Concavity in a coupling for the Bose–Hubbard model on a trigonal bipyramid

The bonds ⟨ij⟩ are 1–2, 1–3, 1–4, 1–5, 2–3, 2–4, 2–5, 3–4, 3–5. N bosons have H = −Σ t(bᵢ†bⱼ + bⱼ†bᵢ) + Σ U nᵢ(nᵢ − 1)/2. Bound the lowest eigenvalue E(U) over the whole range given, and at its midpoint the ground-state mean O of dH/dU, which is Σ nᵢ(nᵢ − 1)/2.
  (a) N = 3; t = 1; 4 ≤ U ≤ 8
  (b) N = 3; t = 1; 1 ≤ U ≤ 5
  (c) N = 3; t = 2; 1 ≤ U ≤ 5

Bounds are rounded outwards (lower ones down, upper ones up). Percentages come from the rounded numbers as printed.

(a) Use the symmetric wavefunction ψ of the N positions, labelled by the sites' occupations. A hop from a site with n bosons then carries a factor n. No off-diagonal element is positive, so by Perron–Frobenius some ground state is nonnegative and has every symmetry. Up to the site permutations (1 2 3), (1 2) and (4 5), the amplitudes (with their weights) are ψ₁ on 30000 (3), ψ₂ on 21000 (18), ψ₃ on 20010 (18), ψ₄ on 11100 (6), ψ₅ on 11010 (36), ψ₆ on 10020 (18), ψ₇ on 10011 (18), ψ₈ on 00030 (2), ψ₉ on 00021 (6). The weight w counts the configurations that share an amplitude, times N!/Π nᵢ!. H is symmetric for the squared norm Σ wψ², and ⟨H⟩ = Σ wψ(Hψ)/Σ wψ². On the amplitudes, H acts as
  (Hψ)₁ = 3Uψ₁ − 6ψ₂ − 6ψ₃
  (Hψ)₂ = −ψ₁ + (−3 + U)ψ₂ − 2ψ₃ − 2ψ₄ − 4ψ₅
  (Hψ)₃ = −ψ₁ − 2ψ₂ + Uψ₃ − 4ψ₅ − 2ψ₆ − 2ψ₇
  (Hψ)₄ = −6ψ₂ − 6ψ₅
  (Hψ)₅ = −2ψ₂ − 2ψ₃ − ψ₄ − 2ψ₅ − 2ψ₆ − 2ψ₇
  (Hψ)₆ = −2ψ₃ − 4ψ₅ + (−2 + U)ψ₆ − ψ₈ − ψ₉
  (Hψ)₇ = −2ψ₃ − 4ψ₅ − 2ψ₇ − 2ψ₉
  (Hψ)₈ = −9ψ₆ + 3Uψ₈
  (Hψ)₉ = −3ψ₆ − 6ψ₇ + Uψ₉

For any positive ψ, the lowest level is a weighted average of the entry-by-entry ratios Hψ/ψ, as the overlap of ψ with that nonnegative ground state shows. So the least ratio is a lower bound (Barta). Barta's bound at the two ends:
  at U = 4, ψ = (20, 37, 31, 54, 45, 25, 41, 11, 25) gives Hψ = (−168, −333, −282, −492, −412, −228, −374, −93, −221) and E ≥ −412/45 ≥ −9.16
  at U = 8, ψ = (9, 25, 22, 51, 43, 17, 42, 5, 19) gives Hψ = (−66, −202, −173, −408, −349, −138, −338, −33, −151) and E ≥ −138/17 ≥ −8.12
A minimum of linear functions is concave, so in between E lies above the chord through these bounds: E ≥ −10.2 + 0.26U.

The trial state (3, 7, 6, 12, 10, 5, 10, 2, 5) gives
  E ≤ [−702 − 12600 − 9396 − 7344 − 31680 − 6210 − 14760 − 180 − 2250 + (81 + 882 + 648 + 450 + 24 + 150)U]/(27 + 882 + 648 + 864 + 3600 + 450 + 1800 + 8 + 150) = (−85122 + 2235U)/8429,
so −8.640 ≤ E(6) ≤ −8.5. The midpoint's ground state is a trial state at both ends, so E(midpoint ± s) ≤ E(midpoint) ± sO. Thus (−8.12 + 8.5)/2 ≤ O ≤ (−8.5 + 9.16)/2, or 0.190 ≤ O ≤ 0.330. Numerically (uncertified) E(6) ≈ −8.516 and O ≈ 0.256, so the range is 55% of |O|.

(b) Now
  (Hψ)₁ = 3Uψ₁ − 6ψ₂ − 6ψ₃
  (Hψ)₂ = −ψ₁ + (−3 + U)ψ₂ − 2ψ₃ − 2ψ₄ − 4ψ₅
  (Hψ)₃ = −ψ₁ − 2ψ₂ + Uψ₃ − 4ψ₅ − 2ψ₆ − 2ψ₇
  (Hψ)₄ = −6ψ₂ − 6ψ₅
  (Hψ)₅ = −2ψ₂ − 2ψ₃ − ψ₄ − 2ψ₅ − 2ψ₆ − 2ψ₇
  (Hψ)₆ = −2ψ₃ − 4ψ₅ + (−2 + U)ψ₆ − ψ₈ − ψ₉
  (Hψ)₇ = −2ψ₃ − 4ψ₅ − 2ψ₇ − 2ψ₉
  (Hψ)₈ = −9ψ₆ + 3Uψ₈
  (Hψ)₉ = −3ψ₆ − 6ψ₇ + Uψ₉

Barta's bound at the two ends:
  at U = 1, ψ = (39, 47, 39, 52, 43, 32, 37, 22, 28) gives Hψ = (−399, −487, −404, −540, −448, −332, −380, −222, −290) and E ≥ −448/43 ≥ −10.42
  at U = 5, ψ = (18, 37, 31, 59, 49, 25, 45, 10, 25) gives Hψ = (−138, −320, −273, −516, −433, −218, −398, −75, −220) and E ≥ −398/45 ≥ −8.85
The chord gives E ≥ −10.8125 + 0.3925U.

The trial state (6, 11, 9, 14, 12, 7, 11, 4, 7) gives
  E ≤ [−2160 − 26334 − 18144 − 11592 − 49248 − 11466 − 20196 − 504 − 3654 + (324 + 2178 + 1458 + 882 + 96 + 294)U]/(108 + 2178 + 1458 + 1176 + 5184 + 882 + 2178 + 32 + 294) = (−143298 + 5232U)/13490,
so −9.635 ≤ E(3) ≤ −9.45. The ends then give (−8.85 + 9.45)/2 ≤ O ≤ (−9.45 + 10.42)/2, or 0.300 ≤ O ≤ 0.485. Numerically E(3) ≈ −9.466 and O ≈ 0.388, so the range is 48% of |O|.

(c) Now
  (Hψ)₁ = 3Uψ₁ − 12ψ₂ − 12ψ₃
  (Hψ)₂ = −2ψ₁ + (−6 + U)ψ₂ − 4ψ₃ − 4ψ₄ − 8ψ₅
  (Hψ)₃ = −2ψ₁ − 4ψ₂ + Uψ₃ − 8ψ₅ − 4ψ₆ − 4ψ₇
  (Hψ)₄ = −12ψ₂ − 12ψ₅
  (Hψ)₅ = −4ψ₂ − 4ψ₃ − 2ψ₄ − 4ψ₅ − 4ψ₆ − 4ψ₇
  (Hψ)₆ = −4ψ₃ − 8ψ₅ + (−4 + U)ψ₆ − 2ψ₈ − 2ψ₉
  (Hψ)₇ = −4ψ₃ − 8ψ₅ − 4ψ₇ − 4ψ₉
  (Hψ)₈ = −18ψ₆ + 3Uψ₈
  (Hψ)₉ = −6ψ₆ − 12ψ₇ + Uψ₉

Barta's bound at the two ends:
  at U = 1, ψ = (43, 47, 39, 50, 41, 32, 35, 24, 28) gives Hψ = (−903, −1005, −831, −1056, −876, −684, −736, −504, −584) and E ≥ −1005/47 ≥ −21.39
  at U = 5, ψ = (30, 47, 39, 60, 50, 32, 44, 17, 30) gives Hψ = (−582, −903, −757, −1164, −968, −618, −852, −321, −570) and E ≥ −757/39 ≥ −19.42
The chord gives E ≥ −21.8825 + 0.4925U.

The trial state (9, 12, 10, 14, 12, 8, 10, 5, 7) gives
  E ≤ [−7128 − 60912 − 42120 − 24192 − 101952 − 27648 − 36720 − 1440 − 7056 + (729 + 2592 + 1800 + 1152 + 150 + 294)U]/(243 + 2592 + 1800 + 1176 + 5184 + 1152 + 1800 + 50 + 294) = (−309168 + 6717U)/14291,
so −20.405 ≤ E(3) ≤ −20.22. The ends then give (−19.42 + 20.22)/2 ≤ O ≤ (−20.22 + 21.39)/2, or 0.400 ≤ O ≤ 0.585. Numerically E(3) ≈ −20.232 and O ≈ 0.484, so the range is 38% of |O|.